Bose–Bose mixture on the chain at filling 1/2 + 1/2

Each site of the infinite chain holds any number of bosons a and b, with n = n_a + n_b. A site has 2 neighbours.
H = −Σ_⟨ij⟩ K_ij + Σ u_i, with K_ij = a_i†a_j + ½b_i†b_j + h.c. and u = ¾n_a(n_a − 1) + ¾n_b(n_b − 1) + 3n_a n_b.
Bound e, the lowest energy per site at mean density ⟨n_a⟩ = 1/2 and ⟨n_b⟩ = 1/2.

Bounds and percentage ranges are rounded outwards (lower ends down, upper ends up). Gaps and other percentages come from the printed numbers.

Anderson's bound writes H as a sum of overlapping cluster Hamiltonians h, each at least its lowest level. A chemical potential handles the density: replacing u by v = u + 0.62n_a − 0.34n_b shifts e by 0.14. Each h conserves N = Σ n, so small N can be diagonalized (levels at or near the minimum are rounded down, to certified floors). For the tail of large N, h is bounded by a sum of one-site floors, since K_ij ≤ κ_i + κ_j with κ = n_a + ½n_b, and minimizing over the composition gives u ≥ ¾n² − ¾n. Of the coefficients of n_a and n_b, the lower is used for n.
A bond has h = −K₁₂ + ½(v₁ + v₂). On |a, b⟩, |ab, 0⟩ (symmetrized) it is [0.14, −3/2; −3/2, 1.64]. For N = 0…4 the lowest levels, with their (N_a, N_b), are 0, −0.69 (1, 0), −1.0399 (2, 0), −1.032 (3, 0), −0.668 (0, 4). For whole n the floor is 0.375n² − 1.065n ≥ 0.7n − 2.03 on each end, so h ≥ 0.7N − 4.06, which is at least −0.56 from N = 5 on. So e ≥ −0.14 − 1.0399 ≥ −1.180.

For the star of bonds around a site, let h be 0.66u + 0.39n_a − 0.08n_b at the centre, plus the mean of 0.34u + 0.7n_a + 0.22n_b − K over its 2 neighbours. For N = 0…5 the lowest levels, with their (N_a, N_b), are 0, −0.351 (0, 1), −0.4782 (2, 0), −0.4781 (0, 3), −0.363 (0, 4), −0.133 (0, 5). For whole n the floor is 0.495n² − 1.105n ≥ 0.3n − 0.91 on the centre and 0.1275n² − 0.2775n ≥ 0.3n − 0.645 on each of 2 tips, so h ≥ 0.3N − 2.2, which is at least −0.4 from N = 6 on. The stars add up to H with u replaced by u + 1.09n_a + 0.14n_b, so e ≥ −0.615 − 0.4782 ≥ −1.094.

Trial states bound e from above. The best Gutzwiller product of one-site states that was found without phase separation has probabilities P(0), P(1), … ≈ 0.234, 0.552, 0.193, 0.020, 0.001, <0.001, … with |⟨a⟩| = 0.66 and |⟨b⟩| = 0.65. From its unrounded amplitudes, on-site energy 0.502 and hopping −1.281 give e ≤ −0.779. Products of clusters of 2 sites, holding 1/2 of the bonds, give −0.821. Matrix-product states of bond dimension 2, 4 and 8 give −0.851, −1.006 and −1.007. Separating the species, each at density 1, in a matrix-product state, gives 1/2 × (−1.479) + 1/2 × (−0.553), or e ≤ −1.016.

In the table, a cluster's bonds first have equal weights within a class, each with its share of its ends. Then each u, n_a, n_b and bond gets its own weight. The chemical potential is optimized for every entry. Sectors up to the listed N are certified one by one, on symmetric states, which hold the lowest level by Perron–Frobenius. Gaps from the reweighted bounds to −1.016 are relative to T = 1.39, the size of the hopping energy in the phase-separated state.
clusters | sites | N ≤ | states in the largest sector | e ≥ (equal) | e ≥ (reweighted) | gap | seconds
bonds | 2 | 18 | 50 | −1.177 | −1.177 | 12% | 0.4
stars | 3 | 8 | 117 | −1.097 | −1.093 | 5.5% | 0.3
4 consecutive sites | 4 | 10 | 1568 | −1.069 | −1.061 | 3.2% | 2

Once averaged over the lattice's symmetries, a state has the same ⟨n⟩, ⟨u⟩ and ⟨K⟩ throughout each class, and reweighting exploits that. The optimum of the equally weighted 4 consecutive sites has these uncertified averages:
part | averages | its best share of the class's u or K
α: 2 sites of degree 1 | ⟨n⟩ = 1.00, ⟨u⟩ = 0.313 | 0.15
β: 2 sites of degree 2 | ⟨n⟩ = 1.00, ⟨u⟩ = 0.359 | 0.85
2 bonds α–β | ⟨K⟩ = 1.42 | 0.50
1 bond β–β | ⟨K⟩ = 1.39 | 0.50
After reweighting, ⟨u⟩ = 0.353 on sites and ⟨K⟩ = 1.41 on bonds. Leaving the weights of n, of u or of the bonds unoptimized gives −1.063, −1.068 or −1.066. With all weights free, also making equivalent sites agree on every P(n) up to n = 4 adds nothing visible. At the reweighted optimum (−1.061) the 4-site cluster has N = 4. Thus −1.061 ≤ e ≤ −1.016, and the Gutzwiller bound is too high by 17% to 21% of T.

With the hopping scaled by s, using reweighted 4 consecutive sites:
s | e ≥ | Gutzwiller e ≤
1/4 | −0.113 | −0.008
1/2 | −0.385 | −0.193
3/4 | −0.713 | −0.469
5/4 | −1.418 | −1.107
3/2 | −1.780 | −1.445
2 | −2.512 | −2.143
As e is concave in s, the true hopping energy at s = 1 is at least (−2.512 + 1.016)/1 = −1.496 and at most (−1.016 + 0.385)/0.5 = −1.262.